The order of the low levels of BeH₂⁴⁺ (triangle with sides R and 3R/2 at 90°, R = 1.25 bohr)

Two electrons move in the continuum around fixed nuclei: Be is a distance R from H(1) and H(2) is 3R/2 from it, at an angle of 90°, where R = 1.25. In atomic units Ĥ = h₁ + h₂ + 1/r₁₂, with h = −∇²/2 − 4/r_Be − 1/r_H(1) − 1/r_H(2). Energies omit the nuclear repulsion, 4/1.25 + 1/1.875 + 4/2.2535 ≈ 5.508. The point group is Cs, with Be at (0.52, 0, 0), H(1) at (−0.48, −0.75, 0) and H(2) at (−1.60, 0.75, 0). Levels are numbered 1¹A′, 2¹A′, … in each sector. How much of their order can be proved?

Bounds are rounded outwards (lower ones down, upper ones up). Gaps come from the printed numbers.

The states of h below −1.37 are counted by the eigenvalues above 1 of its Birman–Schwinger kernel. Expanding that in 1518 Sturmians, with a bound on the rest, shows that eigenvalue number 15 is at most 0.96, so there are only 14: 10×a′ + 4×a″. Gaussian orbitals |i⟩ approximate those, and 11×a′ + 4×a″ more allow for correlation. Bounds on their residuals prove h ≥ Σ eᵢ|i⟩⟨i| − 1.37(1 − P), where P projects on all 29. These are the main ones used below, with their radius about the centre of charge, their mean inverse distance from each kind of centre (which shows where they sit) and their e:

orbital | √⟨r²⟩ | ⟨1/r_Be⟩ | ⟨1/r_H(1)⟩ | ⟨1/r_H(2)⟩ | e
1a′ | 0.668 | 4.00 | 0.81 | 0.45 | −9.259
2a′ | 1.13 | 1.03 | 1.45 | 0.60 | −3.810
3a′ | 1.33 | 0.99 | 0.74 | 0.60 | −3.201
1a″ | 1.31 | 1.05 | 0.71 | 0.44 | −3.096
4a′ | 1.7 | 1.06 | 0.53 | 0.36 | −2.852
5a′ | 2.0 | 0.64 | 0.59 | 1.16 | −2.322

Without repulsion a configuration has its bare energy, the sum of its e. A state with an electron outside P is only known to lie above −9.259 − 1.37 = −10.629, a ceiling on every bound from these orbitals. Bazley's projection restores part of the repulsion: by Cauchy–Schwarz, 1/r₁₂ is at least the operator that is (Q r₁₂ Q)⁻¹ on a set Q of configurations and 0 elsewhere, so that replacement lowers every level. Here Q holds all 841 products, and the true Ĥ in the same space gives upper bounds (13 s). Each gap is relative to the level's distance below the one-electron ion at −9.249.

level | leading configuration (uncertified) | its bare energy | lower | upper | gap
1¹A′ | (1a′)² 98% | −9.259 − 9.259 = −18.518 | −16.328 | −16.151 | 2.6%
1³A′ | 1a′ 2a′ 97% | −9.259 − 3.810 = −13.069 | −12.253 | −12.235 | 0.60%
2¹A′ | 1a′ 2a′ 93% | −9.259 − 3.810 = −13.069 | −12.154 | −12.116 | 1.3%
2³A′ | 1a′ 3a′ 92% | −9.259 − 3.201 = −12.460 | −11.647 | −11.630 | 0.71%
3¹A′ | 1a′ 3a′ 87% | −9.259 − 3.201 = −12.460 | −11.593 | −11.567 | 1.1%
1³A″ | 1a′ 1a″ 96% | −9.259 − 3.096 = −12.355 | −11.483 | −11.463 | 0.90%
1¹A″ | 1a′ 1a″ 92% | −9.259 − 3.096 = −12.355 | −11.410 | −11.378 | 1.5%
3³A′ | 1a′ 4a′ 95% | −9.259 − 2.852 = −12.111 | −11.315 | −11.297 | 0.88%
4¹A′ | 1a′ 4a′ 91% | −9.259 − 2.852 = −12.111 | −11.223 | −11.187 | 1.9%
4³A′ | 1a′ 5a′ 92% | −9.259 − 2.322 = −11.581 | −11.012 | −10.975 | 2.1%
5¹A′ | 1a′ 5a′ 87% | −9.259 − 2.322 = −11.581 | −10.962 | −10.906 | 3.4%

The same calculation puts every other level at −10.699 or above, so exactly 6·1 + 5·3 = 21 states lie lower, counting each level's spin and spatial degeneracy. The proved order is 1¹A′ < 1³A′ < 2¹A′ < 2³A′ < 3¹A′ < 1³A″ < 1¹A″ < 3³A′ < 4¹A′ < 4³A′ < 5¹A′.

Separate Temple–Lehmann bounds with correlated Gaussians narrow 1¹A′ to [−16.1604140, −16.1603830], 1³A′ to [−12.237580, −12.236952] and 1³A″ to [−11.466088, −11.465435].

Where one configuration makes up at least half of both a triplet and a singlet of the same symmetry, the best of these enclosures test Hund's rule. The means are those of the pure configuration in each spin:

configuration | levels | ⟨r₁₂⟩ | ⟨1/r₁₂⟩ | singlet − triplet | lower level
1a′ 2a′ | 1³A′, 2¹A′ | 1.35, 1.29 | 0.869, 1.03 | [0.082952, 0.121580] | triplet
1a′ 3a′ | 2³A′, 3¹A′ | 1.35, 1.29 | 0.896, 1.03 | [0.037, 0.080] | triplet
1a′ 1a″ | 1³A″, 1¹A″ | 1.27, 1.20 | 0.945, 1.10 | [0.055435, 0.088088] | triplet
1a′ 4a′ | 3³A′, 4¹A′ | 1.41, 1.36 | 0.850, 1.02 | [0.074, 0.128] | triplet
1a′ 5a′ | 4³A′, 5¹A′ | 2.16, 2.15 | 0.579, 0.641 | [0.013, 0.106] | triplet